A dodecomino in the magnetic field B = 1.5

■ ■ · ·
■ ■ ■ ■
■ ■ ■ ■
■ ■ · ·

These unit squares have the origin at the picture's lower left corner. Bound the lowest eigenvalue λ₁ of the continuum (−i∇ − A)², with curl A = B and hard walls.

Bounds, including that on |A|, are rounded outwards (lower ones down, upper ones up). Percentages come from the printed bounds.

The flux is 1.5×12/2π = 2.86 quanta. Take A = B(−0.6y + 1.2, 0.4x − 0.5).

hull corner | A/B | squared
(0, 4) | (−1.2, −0.5) | 1.69
(0, 0) | (1.2, −0.5) | 1.69
(2, 0) | (1.2, 0.3) | 1.53
(4, 1) | (0.6, 1.1) | 1.57
(4, 3) | (−0.6, 1.1) | 1.57
(2, 4) | (−1.2, 0.3) | 1.53

So |A| ≤ 1.3B, and by the triangle inequality no √λₙ moves faster than 1.3 per unit of B. If the bound so carried for level n exceeds Ritz value n − 1, Lehmann–Goerisch restores tight lower bounds below n. Each step thus spends at least one level. At B = 0, where Lehmann–Goerisch starts the chain from Liu's bound on a higher level, 2.1668 ≤ λ₁ ≤ 2.1671. Each row carries one bound to the next field, checks it against the Ritz value below it, and encloses λ₁ there.

at the old B | new B | carried bound | Ritz | λ₁
λ₂₀ ≥ 26.89 | 0.13 | (√26.89 − 0.169)² ≥ 25.16 | λ₁₉ ≤ 24.96 | 2.169 to 2.170
λ₁₈ ≥ 24.40 | 0.16 | (√24.40 − 0.039)² ≥ 24.01 | λ₁₇ ≤ 23.86 | 2.170 to 2.171
λ₁₇ ≥ 23.65 | 0.21 | (√23.65 − 0.065)² ≥ 23.02 | λ₁₆ ≤ 22.76 | 2.173 to 2.174
λ₁₆ ≥ 22.62 | 0.22 | (√22.62 − 0.013)² ≥ 22.49 | λ₁₅ ≤ 22.27 | 2.173 to 2.175
λ₁₅ ≥ 22.07 | 0.39 | (√22.07 − 0.221)² ≥ 20.04 | λ₁₄ ≤ 19.89 | 2.188 to 2.190
λ₁₄ ≥ 19.87 | 0.54 | (√19.87 − 0.195)² ≥ 18.16 | λ₁₃ ≤ 17.99 | 2.209 to 2.210
λ₁₃ ≥ 17.91 | 0.59 | (√17.91 − 0.065)² ≥ 17.36 | λ₁₂ ≤ 17.28 | 2.217 to 2.218
λ₁₂ ≥ 17.23 | 0.72 | (√17.23 − 0.169)² ≥ 15.85 | λ₁₁ ≤ 15.73 | 2.241 to 2.242
λ₁₁ ≥ 15.64 | 0.78 | (√15.64 − 0.078)² ≥ 15.02 | λ₁₀ ≤ 14.92 | 2.254 to 2.255
λ₁₀ ≥ 14.90 | 0.99 | (√14.90 − 0.273)² ≥ 12.86 | λ₉ ≤ 12.74 | 2.307 to 2.308
λ₉ ≥ 12.70 | 1.05 | (√12.70 − 0.078)² ≥ 12.15 | λ₈ ≤ 12.08 | 2.325 to 2.326
λ₈ ≥ 12.03 | 1.12 | (√12.03 − 0.091)² ≥ 11.40 | λ₇ ≤ 11.34 | 2.346 to 2.347
λ₇ ≥ 11.31 | 1.27 | (√11.31 − 0.195)² ≥ 10.03 | λ₆ ≤ 9.926 | 2.397 to 2.398
λ₆ ≥ 9.863 | 1.46 | (√9.863 − 0.247)² ≥ 8.372 | λ₅ ≤ 8.295 | 2.469 to 2.470
λ₅ ≥ 8.265 | 1.5 | (√8.265 − 0.052)² ≥ 7.968 | λ₄ ≤ 6.870 | 2.48615 to 2.48642

After 15 steps with 1141 quintic functions (3.4 s), 2.48615 ≤ λ₁ ≤ 2.48642, a width of 0.084% of the magnetic shift, which is about 2.48642 − 2.1668 = 0.31962. Also 3.956 ≤ λ₂ ≤ 3.957 and 4.956 ≤ λ₃ ≤ 4.957. The Landau bound λ₁ ≥ B reaches 60% of λ₁, and the diamagnetic bound, which is the field-free 2.1668, reaches 87%. Uncertified, the field-free state has the position covariance C ≈ [0.401, 0; 0, 0.351], so its shift B² det C/tr C ≈ 0.421 in the best linear gauge is 1.32 times the true one.